BC¹⁰⁺ at a bond length of 2.5, lowest π state: a lower bound from the local energy, built term by term

An electron moves around two fixed nuclei on the z axis: A, of charge 6, at z = −1.25, and B, of charge 5, at z = 1.25. Its distances are a from A and b from B. E is the lowest level with angular momentum 1 about the z axis. In atomic units, without the constant Coulomb energy between A and B,
  H = −∇²/2 + V, with V = −6/a − 5/b.
A large variational calculation gives E ≈ −6.48729 (computed), and the continuum for this symmetry starts at 0. The task is to prove a lower bound without a basis set.

The configurations are |a − b| ≤ 2.5 ≤ a + b. Let c = (a² + b² − 6.25)/(2ab), the cosine of the angle between the directions to A and B. The lowest state is unique and has no nodes beyond those that its symmetry forces, so it is χ times a function of a and b, where χ = x + iy. As ∇²χ = 0, ∇²(χf) = χΔf, where Δf = ∇²f + 2∇χ·∇f/χ. Then
  |∇a|² = 1, |∇b|² = 1, ∇a·∇b = c, Δa = 4/a, Δb = 4/b.

The local energy of φ = χ exp(−S) is
  W = Hφ/φ = V + ΔS/2 − |∇S|²/2.
For any state ψ of this form, integration by parts gives ⟨ψ|H − W|ψ⟩ = ∫|∇ψ − ψ∇φ/φ|²/2 ≥ 0, so E ≥ inf W (Barta's inequality). Here S must be finite inside the region. It may have cusps, but no kink across a surface, which would add a delta function to W. W is concave in the coefficients of S, so optimizing them is a convex problem with one constraint for each configuration, and only a few constraints are active. Adding a multiple of f to S changes W at the rate Δf/2 − ∇S·∇f. It can raise the best bound by at most its coefficient times the sum of these rates, weighted by the active constraints' Lagrange multipliers. Limits are for ε → 0⁺. Where W diverges, the constraint is that its leading coefficient is not negative, and the rates are those of that coefficient. The rates use the printed coefficients. Multipliers and optimized values are only computed. The multipliers add up to 1, apart from those where W diverges, and negligible ones are left out. “Proved” means that W ≥ the bound, with its denominators cleared, was verified rigorously for all configurations by Bernstein subdivision. Proved bounds are rounded down, and the gaps and their percentages come from the bounds and E as printed.

Start with S = αa + βb, for which
  W = 2(α − 3)/a + (2β − 5)/b − α²/2 − β²/2 − αβc.
With β = 2.5 and α = 3, E ≥ −15.2 is proved, which leaves a gap of 8.7 to the computed E.
At the optimum, the active constraints are:
  (1) a = 1, b = 3.5 (on the axis, on the side of A): W = −α²/2 − αβ − β²/2 + 2α + 4β/7 − 52/7, multiplier 1
  (2) a = 2.5 + ε, b = ε (at B): εW → 2β − 5, multiplier 2.5
  (3) a = ε, b = 2.5 + ε (at A): εW → 2α − 6, multiplier 1.8
Constraint (1) lies on a = b − 2.5, where
  W = (2β − 5)/b − (α + β)²/2 + 4(α − 3)/(2b − 5).

Each new term comes from a scan of simple ones, with constants sized from the variational wave function. Every candidate in turn is added, with all the coefficients roughly optimized, and one is picked by how much of the gap it closes, with a penalty for a long Δf. The other candidates shown are sampled afterwards, favouring those that gain, but leaving out any that beat it or nearly tie. Pairs of the candidates shown are tried too, though some may be skipped. A pair is kept only if it looks clearly better than those tried that include the term picked and have no tiny coefficient. The search also tries dropping a term that it added earlier, or changing any constant in it. These tries are reported only when they are adopted.

Round 1. About 60 candidates are tried for a term γf, including these:
  f = (a − b)⁶, Δf = 24(a − b)⁵/a − 24(a − b)⁵/b + 60(1 − c)(a − b)⁴.
  f = (a − b)², Δf = 20 − 8a/b − 8b/a − 4c.
  f = ln(7.5 − a + b), Δf = −4/(a(7.5 − a + b)) + 4/(b(7.5 − a + b)) + 2(c − 1)/(7.5 − a + b)².
  f = ln(a² + b²), Δf = (25 + 12a² + 12b²)/(a² + b²)².
With all the coefficients optimized again:
  f | rates at (1), (2), (3) | weighted sum | best γ | bound
  (a − b)⁶ | −840, −1200, −1200 | −6000 | −0.0035 | −8.0
  (a − b)² | −7.1, −10, −10 | −50 | −0.25 | −6.9
  ln(7.5 − a + b) | −0.14, 0.4, −0.2 | 0.5 | 26 | −6.7
  ln(a² + b²) | −3.2, 0, 0 | −3.2 | no gain (meaning under about 1% of what is left to gain)
Keep ln(7.5 − a + b), so that S = αa + βb + γ ln(7.5 − a + b).
With γ = 26, β = −2.5 and α = 5.73, E ≥ −6.694 is proved, which leaves a gap of 0.21.
At the optimum, the active constraints are:
  (1) a = 0.65, b = 2.55 (on the side of A): multiplier 0.94
  (2) a = 2.64, b = 0.55 (on the side of B): multiplier 0.06

Round 2. About 55 candidates are tried for a term δf, including these:
  f = ln(0.3 + a), Δf = 4/(a(0.3 + a)) − 1/(0.3 + a)².
  f = ln(1 + a), Δf = 4/(a(1 + a)) − 1/(1 + a)².
  f = (a − b)².
  f = ln(2 + ab), Δf = 4a/(b(2 + ab)) + 4b/(a(2 + ab)) + 2c/(2 + ab) − a²/(2 + ab)² − b²/(2 + ab)² − 2abc/(2 + ab)².
  f = (a − b)³, Δf = −12a²/b + 48a + 12b²/a − 48b − 12ac + 12bc.
  f = ab/(a + b), Δf = −(25ab − 8a⁴ − 8a³b − 8ab³ − 8b⁴)/(2ab(a + b)³).
  f = ab, Δf = 4a/b + 4b/a + 2c. It makes ε²W → −2δ² at a = 1/ε + 2.5, b = 1/ε, so δ = 0.
With all the coefficients optimized again:
  f | rates at (1), (2) | weighted sum | best δ | bound
  ln(0.3 + a) | −0.49, −0.39 | −0.48 | −0.064 | −6.659
  ln(1 + a) | −0.15, −0.31 | −0.16 | −0.29 | −6.654
  (a − b)² | 1.0, −7.0 | 0.52 | 0.23 | −6.591
  ln(2 + ab) | −0.20, 0.37 | −0.17 | −0.28 | −6.646
  (a − b)³ | −7.5, −18 | −8.1 | −0.016 | −6.576
  ab/(a + b) | −0.16, 0.47 | −0.12 | −0.35 | −6.651
Keep (a − b)³, so that S = αa + βb + γ ln(7.5 − a + b) + δ(a − b)³.
With δ = −0.016, γ = 29.4, β = −3.07 and α = 6.28, E ≥ −6.58 is proved, which leaves a gap of 0.093.
At the optimum, the active constraints are:
  (1) a = 0.77, b = 2.42 (on the side of A): multiplier 0.8
  (2) a = 0.35, b = 2.85 (on the axis, on the side of A): multiplier 0.13
  (3) a = 2.53, b = 0.68 (on the side of B): multiplier 0.07

Round 3. About 50 candidates are tried for a term ηf, including these:
  f = ln(10 + a + b), Δf = 4/(a(10 + a + b)) + 4/(b(10 + a + b)) − 2(1 + c)/(10 + a + b)².
  f = ln(2 + b²), Δf = 10/(2 + b²) − 4b²/(2 + b²)².
  f = ln(1 + a + b), Δf = 4/(a(1 + a + b)) + 4/(b(1 + a + b)) − 2(1 + c)/(1 + a + b)².
  f = a², Δf = 10. It makes ε²W → −2η² at a = 1/ε + 2.5, b = 1/ε, so η = 0.
  f = ln(3 + a²), Δf = 10/(3 + a²) − 4a²/(3 + a²)².
  f = ab/(a + b).
  f = a/(a + b), Δf = 4/(a(a + b)) − 2(3 + c)/(a + b)² − 4a/(b(a + b)²) + 4a(1 + c)/(a + b)³.
The rates are left out, because not all their weighted sums are reliable.
With all the coefficients optimized again:
  f | best η | bound
  ln(10 + a + b) | −2.7 | −6.558
  ln(2 + b²) | −0.25 | −6.573
  ln(1 + a + b) | −0.66 | −6.532
  ln(3 + a²) | 0.099 | −6.570
  ab/(a + b) | −0.11 | −6.572
  a/(a + b) | −0.16 | −6.571
Keep ln(1 + a + b), so that S = αa + βb + γ ln(7.5 − a + b) + δ(a − b)³ + η ln(1 + a + b).
With η = −0.66, δ = −0.016, γ = 29.3, β = −2.892 and α = 6.42, E ≥ −6.534 is proved, which leaves a gap of 0.047.
At the optimum, the active constraints are:
  (1) a = 0.91, b = 2.56 (on the side of A): multiplier 0.941
  (2) a = 2.17, b = 0.33 (between A and B, on the side of B): multiplier 0.03
  (3) a = 0.425, b = 2.075 (between A and B, on the side of A): multiplier 0.02
  (4) a = 0.5, b = 3 (on the axis, on the side of A): multiplier 0.009
  (5) a = ε, b = 2.5 + ε (at A): εW → 2α − γ/5 + 75δ/2 + 4η/7 − 6, multiplier 0.32
Constraint (2) lies on a = 1.25 + 0.5ℓ, b = 1.25 − 0.5ℓ for some ℓ, where
  W = 12δℓ − 16γ/((15 − 2ℓ)(5 + 2ℓ)) + 16γ/((15 − 2ℓ)(5 − 2ℓ)) − 8γ/(15 − 2ℓ)² + 8(7α + 2η − 21)/(7(5 + 2ℓ)) + 24δℓ²/(5 + 2ℓ) + 4(14β + 4η − 35)/(7(5 − 2ℓ)) − 24δℓ²/(5 − 2ℓ) − (α − β + 6δℓ² − 4γ/(15 − 2ℓ))²/2.

Round 4. About 45 candidates are tried for a term ζf, including these:
  f = ln(2 + ab).
  f = (a − b)⁶.
  f = ln(1 + ab), Δf = 4a/(b(1 + ab)) + 4b/(a(1 + ab)) + 2c/(1 + ab) − a²/(1 + ab)² − b²/(1 + ab)² − 2abc/(1 + ab)².
  f = ab/(a + b).
  f = ln(1 + (a − b)²), Δf = 8(a − b)/(a(1 + (a − b)²)) − 8(a − b)/(b(1 + (a − b)²)) + 4(1 − c)/(1 + (a − b)²) + 8(a − b)²(c − 1)/(1 + (a − b)²)².
  f = (a − b)⁵, Δf = 20(a − b)⁴/a − 20(a − b)⁴/b + 40(1 − c)(a − b)³.
With all the coefficients optimized again:
  f | rates at (1), (2), (3), (4), (5) | weighted sum | best ζ | bound
  ln(2 + ab) | −0.70, 3.4, 1.5, 0.075, 2.5 | 0.27 | no gain
  (a − b)⁶ | 210, 380, 560, −2000, −1200 | −180 | −0.000086 | −6.522
  ln(1 + ab) | −1.0, 5.2, 2.2, −0.18, 5 | 0.86 | no gain
  ab/(a + b) | −0.61, 3.2, 1.1, 0.36, 2 | 0.19 | no gain
  ln(1 + (a − b)²) | 0.33, −2.5, 0.88, −2.3, −1.4 | −0.22 | −0.18 | −6.506
  (a − b)⁵ | −90, 110, −240, 650, 390 | 44 | 0.00068 | −6.509
Keep ln(1 + (a − b)²), so that S = αa + βb + γ ln(7.5 − a + b) + δ(a − b)³ + η ln(1 + a + b) + ζ ln(1 + (a − b)²).
With ζ = −0.18, η = −0.67, δ = −0.008, γ = 23.21, β = −2.0167 and α = 5.5383, E ≥ −6.5063 is proved, which leaves a gap of 0.019.
At the optimum, the active constraints are:
  (1) a = 0.86, b = 2.6 (on the side of A): multiplier 0.54
  (2) a = 0.48, b = 2.98 (on the axis, on the side of A): multiplier 0.17
  (3) a = 0.375, b = 2.125 (between A and B, on the side of A): multiplier 0.15
  (4) a = 1.48, b = 1.98 (on the side of A): multiplier 0.12
  (5) a = 2.77, b = 0.7 (on the side of B): multiplier 0.02

Round 5. About 45 candidates are tried for a term κf, including these:
  f = (a − b)⁶.
  f = ln(3.5 + a − b), Δf = 4/(a(3.5 + a − b)) − 4/(b(3.5 + a − b)) + 2(c − 1)/(3.5 + a − b)².
  f = ab/(3 + a + b), Δf = 4a/(b(3 + a + b)) + 4b/(a(3 + a + b)) + 2c/(3 + a + b) − 2a(3 + c)/(3 + a + b)² − 2b(3 + c)/(3 + a + b)² + 4ab(1 + c)/(3 + a + b)³.
  f = (a − b)⁵.
  f = ab/(1 + a + b), Δf = 4a/(b(1 + a + b)) + 4b/(a(1 + a + b)) + 2c/(1 + a + b) − 2a(3 + c)/(1 + a + b)² − 2b(3 + c)/(1 + a + b)² + 4ab(1 + c)/(1 + a + b)³.
With all the coefficients optimized again:
  f | rates at (1), (2), (3), (4), (5) | weighted sum | best κ | bound
  (a − b)⁶ | 240, −2000, 660, 2.2, −37 | −110 | −0.000062 | −6.5005
  ln(3.5 + a − b) | −0.45, 3.5, −1.2, −0.69, −0.26 | 0.084 | 0.10 | −6.5010
  ab/(3 + a + b) | −0.31, 0.31, 0.92, −0.29, −0.078 | −0.013 | no gain
  (a − b)⁵ | −94, 680, −260, −3.1, −37 | 25 | 0.00033 | −6.4995
  ab/(1 + a + b) | −0.45, 0.41, 1.3, −0.40, −0.12 | −0.029 | no gain
Keep (a − b)⁵, so that S = αa + βb + γ ln(7.5 − a + b) + δ(a − b)³ + η ln(1 + a + b) + ζ ln(1 + (a − b)²) + κ(a − b)⁵.
With κ = 0.0003, ζ = −0.122, η = −0.67, δ = −0.0152, γ = 24.95, β = −2.3107 and α = 5.83, E ≥ −6.5 is proved, which leaves a gap of 0.013.

So far, S = 5.83a − 2.3107b + 24.95 ln(7.5 − a + b) − 0.0152(a − b)³ − 0.67 ln(1 + a + b) − 0.122 ln(1 + (a − b)²) + 0.0003(a − b)⁵
gives E ≥ −6.5. The gap is 0.15% of the first one, and 0.20% of the binding energy. Optimized, all the terms give −6.4995, and leaving out one that was added earlier would give:
  without ln(7.5 − a + b): −8.09
  without (a − b)³: −6.515
  without ln(1 + a + b): −6.544
  without ln(1 + (a − b)²): −6.509

The search went further. Those steps are left out, as each gained little or was not proved, but they did lead to a better bound. The best one proved is E ≥ −6.4982, which leaves a gap of 0.011, and comes from
  S = 5.855a − 2.2853b + 24.95 ln(7.5 − a + b) − 0.0152(a − b)³ − 0.83 ln(1 + a + b) − 0.122 ln(1 + (a − b)²) + 0.0003(a − b)⁵ − 0.13/(a + b).